How much charge puts ClH¹⁷⁺'s 1sσ level at −1250/9?

An electron in ℝ³ has H = −½Δ − λ(17/r_A + 1/r_B) in atomic units, with A and B fixed 0.3 apart. 1sσ is the lowest level with axial angular momentum 0. We enclose the coupling λ at which its energy is −1250/9.

Bounds are rounded outwards (lower ones down, upper ones up), and the denominator ⟨P·WP⟩ is rounded down. Gaps come from the printed bounds.

Put ξ = (r_A+r_B)/0.3, η = (r_B−r_A)/0.3 and ψ = e^(−2.5ξ)P(ξ,η). Times 2r_Ar_B, the equation becomes LP = λWP, with W = 5.4ξ + 4.8η ≥ 0.6 and
LP = −(ξ²−1)(P_ξξ − 5P_ξ) − 2ξ(P_ξ − 2.5P) − (1−η²)(P_ηη − 6.25P) + 2ηP_η.
L is symmetric for the weight e^(−5ξ), under which ξ and η are independent, with ⟨ξ⟩ = 6/5, ⟨ξ²⟩ = 37/25, ⟨η²⟩ = 1/3, ⟨η⁴⟩ = 1/5, ⟨η⁶⟩ = 1/7, ⟨η⁸⟩ = 1/9, ⟨η¹⁰⟩ = 1/11 and ⟨η¹²⟩ = 1/13.

λ is the lowest eigenvalue of this problem, and Temple's bound needs a floor ρ under the second. The values of 1/λ are the eigenvalues of the attraction relative to −½Δ + 1250/9. For one charge Z they are (3/50)Z times 1 (once), 1/2, 1/3, …, from hydrogen's levels at m = 0. By Weyl's inequality, the sum's second is at most A's second plus B's first. So 1/λ₂ ≤ (51/50)(1/2) + (3/50)(1), and ρ = 100/57 will do. Adding the two top ones already gives λ ≥ 25/27.

L acts as
L(1) = 6.25 + 5ξ − 6.25η²,
L(η) = 8.25η + 5ξη − 6.25η³,
L(η²) = −2 + 12.25η² + 5ξη² − 6.25η⁴,
L(η³) = −6η + 18.25η³ + 5ξη³ − 6.25η⁵,
L(η⁴) = −12η² + 26.25η⁴ + 5ξη⁴ − 6.25η⁶,
so P = 1 + 3η + 4η² + 3η³ + η⁴ has LP = −1.75 + 5ξ + 6.75η + 15ξη + 30.75η² + 20ξη² + 36η³ + 15ξη³ + 1.25η⁴ + 5ξη⁴ − 18.75η⁵ − 6.25η⁶ and WP = 5.4ξ + 4.8η + 16.2ξη + 14.4η² + 21.6ξη² + 19.2η³ + 16.2ξη³ + 14.4η⁴ + 5.4ξη⁴ + 4.8η⁵.
Then ⟨P·LP⟩/⟨P·WP⟩ ≈ 163.655/168.484, the mean, is between 0.9713 and 0.9714, so λ ≤ 0.9714. The residual f = LP − 0.97WP is
−1.75 − 0.238ξ + 2.094η − 0.714ξη + 16.782η² − 0.952ξη² + 17.376η³ − 0.714ξη³ − 12.718η⁴ − 0.238ξη⁴ − 23.406η⁵ − 6.25η⁶.
Averaged over η, f² is about 7.548 − 2.337ξ + 0.9293ξ², and its exact coefficients give ⟨f²⟩ ≤ 6.12. The variance is at most ⟨f²/W⟩/⟨P·WP⟩, and W ≥ 0.6 puts that under 6.12/(0.6×168.484) ≤ 0.0606. Temple's bound, mean − variance/(ρ − mean), is λ ≥ 0.9713 − 0.0606/(100/57 − 0.9714) ≥ 0.893, still short of 25/27.

Goerisch's device recovers what W ≥ 0.6 wastes: for any polynomial w, ⟨f²/W⟩ ≤ 2⟨fw⟩ − ⟨Ww²⟩ + ⟨(f−Ww)²⟩/0.6. From 10.2 at w = 0, the best w of degrees (0,1) in ξ and η gives 9.69 (λ ≥ 0.8978), (1,2) gives 8.02 (λ ≥ 0.9105), (1,4) gives 0.945 (λ ≥ 0.9641), (2,6) gives 0.722 (λ ≥ 0.9658) and (4,8) gives 0.719 (λ ≥ 0.9658).

At w = 0, dropping any term but the 1 from 1 + 3η + 4η² + 3η³ + η⁴ leaves only λ ≤ 1.09 without 3η, only λ ≤ 1.15 without 4η², only λ ≤ 1.03 without 3η³ and [0.742, 0.978] without η⁴.

Lehmann's method maximizes Temple's bound over all P of given degrees in ξ and η, still with ρ = 100/57. The small w has the same degrees as P, and the large w, which the gap refers to, one more in ξ and two more in η. Each row raises whichever degree turns out to help more.
degrees | λ ≥ (small w) | λ ≥ (large w) | λ ≤ | gap/λ | time
(0,0) | none | none | 1.569 | – | 1 ms
(0,1) | none | 0.839 | 1.117 | 29% | 2 ms
(0,2) | 0.848 | 0.947 | 0.998 | 5.3% | 3 ms
(0,3) | 0.9468 | 0.9634 | 0.9727 | 0.96% | 4 ms
(0,4) | 0.9644 | 0.9677 | 0.9693 | 0.17% | 5 ms
(0,5) | 0.96804 | 0.96876 | 0.96895 | 0.020% | 8 ms
(0,6) | 0.968467 | 0.968889 | 0.968934 | 0.0046% | 10 ms
(1,6) | 0.9688839 | 0.9689066 | 0.9689159 | 0.00096% | 30 ms
(1,7) | 0.9689036 | 0.9689138 | 0.9689152 | 0.00014% | 40 ms

By scaling, charges 17 and 1 at the distance 0.3λ have the energy (−1250/9)/λ². By the virial theorem, distance times energy falls as they part, so ClH¹⁷⁺ at 0.3 has 1sσ below (−1250/9)/0.968916 ≤ −143.3.